A two-dimensional negative trion: a lower bound from the local energy, built term by term

Particles 1, 2 and 3 move in the xy plane with masses 1, 1 and 10 and charges −1, −1 and 1, and their centre of mass is at rest. The distances of 1 and 2 from 3 are a and b, and from each other u. Throughout, ∇² stands for Σ∇ᵢ²/mᵢ and ∇f·∇g for Σ∇ᵢf·∇ᵢg/mᵢ, summed over the moving particles. E is the ground-state energy. In units with ħ = 1, in which the Coulomb energy of unit charges at unit distance is 1,
  H = −∇²/2 + V, with V = −1/a − 1/b + 1/u.
A large variational calculation gives E ≈ −2.02959 (computed), and the continuum starts at −20/11. The task is to prove a lower bound without a basis set.

Use Hylleraas's coordinates s = a + b, t = a − b and u. Let p = ab, and let c = (a² + b² − u²)/(2ab) be the cosine of the angle at 3. So V = 1/u − s/p, and the configurations are |t| ≤ u ≤ s. The lowest state is unique and has no nodes, so it is a function of s, t and u that is even in t. With Δ = ∇²,
  |∇s|² = 11/5 + c/5, |∇t|² = 11/5 − c/5, |∇u|² = 2, ∇s·∇t = 0, ∇s·∇u = s(1 − c)/u, ∇t·∇u = t(1 + c)/u, Δs = 11s/(10p), Δt = −11t/(10p), Δu = 2/u.

The local energy of φ = exp(−S) is
  W = Hφ/φ = V + ΔS/2 − |∇S|²/2.
For any state ψ of this form, integration by parts gives ⟨ψ|H − W|ψ⟩ = ∫|∇ψ − ψ∇φ/φ|²/2 ≥ 0, so E ≥ inf W (Barta's inequality). Here S must be finite inside the region. It may have cusps, but no kink across a surface, which would add a delta function to W. W is concave in the coefficients of S, so optimizing them is a convex problem with one constraint for each configuration, and only a few constraints are active. Adding a multiple of f to S changes W at the rate Δf/2 − ∇S·∇f. It can raise the best bound by at most its coefficient times the sum of these rates, weighted by the active constraints' Lagrange multipliers. Limits are for ε → 0⁺. Where W diverges, the constraint is that its leading coefficient is not negative, and the rates are those of that coefficient. The rates use the printed coefficients. Multipliers and optimized values are only computed. The multipliers add up to 1, apart from those where W diverges, and negligible ones are left out. “Proved” means that W ≥ the bound, with its denominators cleared, was verified rigorously for all configurations by Bernstein subdivision. Proved bounds are rounded down, and the gaps and their percentages come from the bounds and E as printed.

Start with S = αs + βu, for which
  W = (β + 1)/u − 11α²/10 − β² − αβs(1 − c)/u + (11α − 20)s/(20p) − α²c/10.
With β = 0 and α = 1.82, E ≥ −3.98 is proved, which leaves a gap of 2.0 to the computed E.
At the optimum, the active constraints are:
  (1) s = 2/ε, t = 1/ε, u = 1/ε (both far away, in line on the same side of 3): W → −6α²/5 − β², multiplier 1
  (2) s = 1 + ε, t = 1, u = 1 (particle 2 at 3, in line on the same side of 3): εW → 1.1α − 2, multiplier 4

Each new term comes from a scan of simple ones, with constants sized from the variational wave function. Every candidate in turn is added, with all the coefficients roughly optimized, and one is picked by how much of the gap it closes, with a penalty for a long Δf. The other candidates shown are sampled afterwards, favouring those that gain, but leaving out any that beat it or nearly tie. Pairs of the candidates shown are tried too, though some may be skipped. A pair is kept only if it looks clearly better than those tried that include the term picked and have no tiny coefficient. The search also tries dropping a term that it added earlier, or changing any constant in it. These tries are reported only when they are adopted.

Round 1. About 90 candidates are tried for a term γf, including these:
  f = u²/(2 + s)², Δf = 8/(2 + s)² + 8s(c − 1)/(2 + s)³ − 11su²/(5p(2 + s)³) + 6u²(11 + c)/(5(2 + s)⁴).
  f = st²/(s² + t²), Δf = 2s(10s⁶ − 63s⁴t² + 2s⁴u² − 32s²t⁴ − 8s²t²u² + 41t⁶ + 6t⁴u²)/(5(s² + t²)³(s² − t²)).
  f = u²/(5 + s)², Δf = 8/(5 + s)² + 8s(c − 1)/(5 + s)³ − 11su²/(5p(5 + s)³) + 6u²(11 + c)/(5(5 + s)⁴).
  f = a²/(3 + a) + b²/(3 + b), Δf = 22/(5(3 + a)) − 11a/(2(3 + a)²) + 11a²/(5(3 + a)³) + 22/(5(3 + b)) − 11b/(2(3 + b)²) + 11b²/(5(3 + b)³).
  f = t²/u, Δf = −2t²(1 + 2c)/u³ + 2(11 − c)/(5u) − 11t²/(5up).
  f = a²/(0.3 + a) + b²/(0.3 + b), Δf = 22/(5(0.3 + a)) − 11a/(2(0.3 + a)²) + 11a²/(5(0.3 + a)³) + 22/(5(0.3 + b)) − 11b/(2(0.3 + b)²) + 11b²/(5(0.3 + b)³).
With all the coefficients optimized again:
  f | rates at (1), (2) | weighted sum | best γ | bound
  u²/(2 + s)² | 0, −0.081 | −0.32 | no gain (meaning under about 1% of what is left to gain)
  st²/(s² + t²) | 0.52, −0.55 | −1.7 | −0.31 | −3.49
  u²/(5 + s)² | 0, −0.010 | −0.04 | no gain
  a²/(3 + a) + b²/(3 + b) | −4.4, 0 | −4.4 | −1.4 | −2.81
  t²/u | 0, −2.2 | −8.8 | −0.14 | −2.91
  a²/(0.3 + a) + b²/(0.3 + b) | −4.4, 0 | −4.4 | no gain
Keep a²/(3 + a) + b²/(3 + b), so that S = αs + βu + γ(a²/(3 + a) + b²/(3 + b)).
With γ = −1.4, β = 0.05 and α = 2, E ≥ −2.84 is proved, which leaves a gap of 0.81.
At the optimum, the active constraint is:
  (1) s = 1.51, t = 1.15, u = 1.27 (67° apart as seen from 3): multiplier 1

Round 2. About 90 candidates are tried for a term δf, including these:
  f = u²/(s + u), Δf = 2(20s³ − 5s²u − 9su² − 15t²u − 2u³)/(5(s + u)²(s² − t²)).
  f = t²/u.
  f = u/(0.5 + s)², Δf = 2/(u(0.5 + s)²) + 4s(c − 1)/(u(0.5 + s)³) − 11su/(5p(0.5 + s)³) + 6u(11 + c)/(5(0.5 + s)⁴).
  f = su²/(5 + s² + t²).
  f = su²/(2 + s² + t²).
  f = 1/(3 + s + u), Δf = −2/(u(3 + s + u)²) − 11s/(10p(3 + s + u)²) + 2(21 + c)/(5(3 + s + u)³) + 4s(1 − c)/(u(3 + s + u)³).
  f = ln(10 + u²), Δf = 80/(10 + u²)².
With all the coefficients optimized again:
  f | rate at (1) | best δ | bound
  u²/(s + u) | 0.23 | 1.3 | −2.62
  t²/u | −2.6 | −0.15 | −2.49
  u/(0.5 + s)² | 0.37 | 0.11 | −2.79
  su²/(5 + s² + t²) | 0.24 | 0.20 | −2.76
  su²/(2 + s² + t²) | 0.31 | 0.18 | −2.77
  1/(3 + s + u) | 0.035 | 2.7 | −2.75
  ln(10 + u²) | 0.11 | 0.74 | −2.74
Keep t²/u, so that S = αs + βu + γ(a²/(3 + a) + b²/(3 + b)) + δt²/u.
With δ = −0.15, γ = −0.5, β = −0.15 and α = 1.63, E ≥ −2.51 is proved, which leaves a gap of 0.48.
At the optimum, the active constraints are:
  (1) s = 0.92, t = 0.53, u = 0.8 (106° apart as seen from 3): multiplier 0.58
  (2) s = 1/ε + 0.56, t = 1/ε, u = 1/ε (particle 1 far away, in line on the same side of 3): multiplier 0.37
  (3) s = 0.45, t = 0.21, u = 0.45 (in line on opposite sides of 3): multiplier 0.05
Constraint (2) lies on s = 1/ε + ℓ, t = 1/ε, u = 1/ε for some ℓ, where
  W → (11α − 22δ − 20)/(10ℓ) + 11γ/(5(3 + 0.5ℓ)) − 11γℓ/(8(3 + 0.5ℓ)²) + 11γℓ²/(40(3 + 0.5ℓ)³) − (β + γ/2 + δ − γℓ/(2(3 + 0.5ℓ)) + γℓ²/(8(3 + 0.5ℓ)²))² − 6(α + γ/2 + γℓ/(2(3 + 0.5ℓ)) − γℓ²/(8(3 + 0.5ℓ)²))²/5.

Round 3. About 90 candidates are tried for a term ηf, including these:
  f = u/(5 + s)², Δf = 2/(u(5 + s)²) + 4s(c − 1)/(u(5 + s)³) − 11su/(5p(5 + s)³) + 6u(11 + c)/(5(5 + s)⁴).
  f = su²/(5 + s² + t²).
  f = u²/(0.5 + s), Δf = 8/(0.5 + s) + 4s(c − 1)/(0.5 + s)² − 11su²/(10p(0.5 + s)²) + 2u²(11 + c)/(5(0.5 + s)³).
  f = su²/(2 + s² + t²).
  f = t²/(10 + s + u), Δf = 2(11 − c)/(5(10 + s + u)) − 11t²/(5p(10 + s + u)) − 2t²(3 + 2c)/(u(10 + s + u)²) − 11st²/(10p(10 + s + u)²) + 4st²(1 − c)/(u(10 + s + u)³) + 2t²(21 + c)/(5(10 + s + u)³).
  f = u²/(5 + s), Δf = 8/(5 + s) + 4s(c − 1)/(5 + s)² − 11su²/(10p(5 + s)²) + 2u²(11 + c)/(5(5 + s)³).
  f = 1/(10 + s + u), Δf = −2/(u(10 + s + u)²) − 11s/(10p(10 + s + u)²) + 2(21 + c)/(5(10 + s + u)³) + 4s(1 − c)/(u(10 + s + u)³).
With all the coefficients optimized again:
  f | rates at (1), (2), (3) | weighted sum | best η | bound
  u/(5 + s)² | −0.032, 0, −0.063 | −0.022 | −1.1 | −2.48
  su²/(5 + s² + t²) | 0.34, 1.5, 0.53 | 0.78 | 0.27 | −2.45
  u²/(0.5 + s) | −0.17, 3.3, −0.81 | 1.1 | 0.19 | −2.36
  su²/(2 + s² + t²) | 0.34, 1.5, 1.1 | 0.81 | 0.32 | −2.44
  t²/(10 + s + u) | 0.060, −0.89, 0.12 | −0.29 | −0.11 | −2.48
  u²/(5 + s) | 0.089, 3.3, 0.18 | 1.3 | 0.081 | −2.46
  1/(10 + s + u) | 0.0059, 0, −0.016 | 0.0026 | 16 | −2.48
Keep u²/(0.5 + s), so that S = αs + βu + γ(a²/(3 + a) + b²/(3 + b)) + δt²/u + ηu²/(0.5 + s).
With η = 0.2, δ = −0.15, γ = −0.6, β = −0.47 and α = 1.75, E ≥ −2.37 is proved, which leaves a gap of 0.34.

So far, S = 1.75s − 0.47u − 0.6(a²/(3 + a) + b²/(3 + b)) − 0.15t²/u + 0.2u²/(0.5 + s)
gives E ≥ −2.37. The gap is 17% of the first one, and 160% of the binding energy. Optimized, all the terms give −2.36, and leaving out one that was added earlier would give:
  without a²/(3 + a) + b²/(3 + b): −2.91
  without t²/u: −2.69

The search went further. Those steps are left out, as each gained little or was not proved, but they did lead to a better bound. The best one proved is E ≥ −2.33, which leaves a gap of 0.30, and comes from
  S = 1.681s − 0.49u − 0.54(a²/(3 + a) + b²/(3 + b)) − 0.07t²/u + 0.2u²/(0.5 + s) − 0.13t²/(0.5 + u).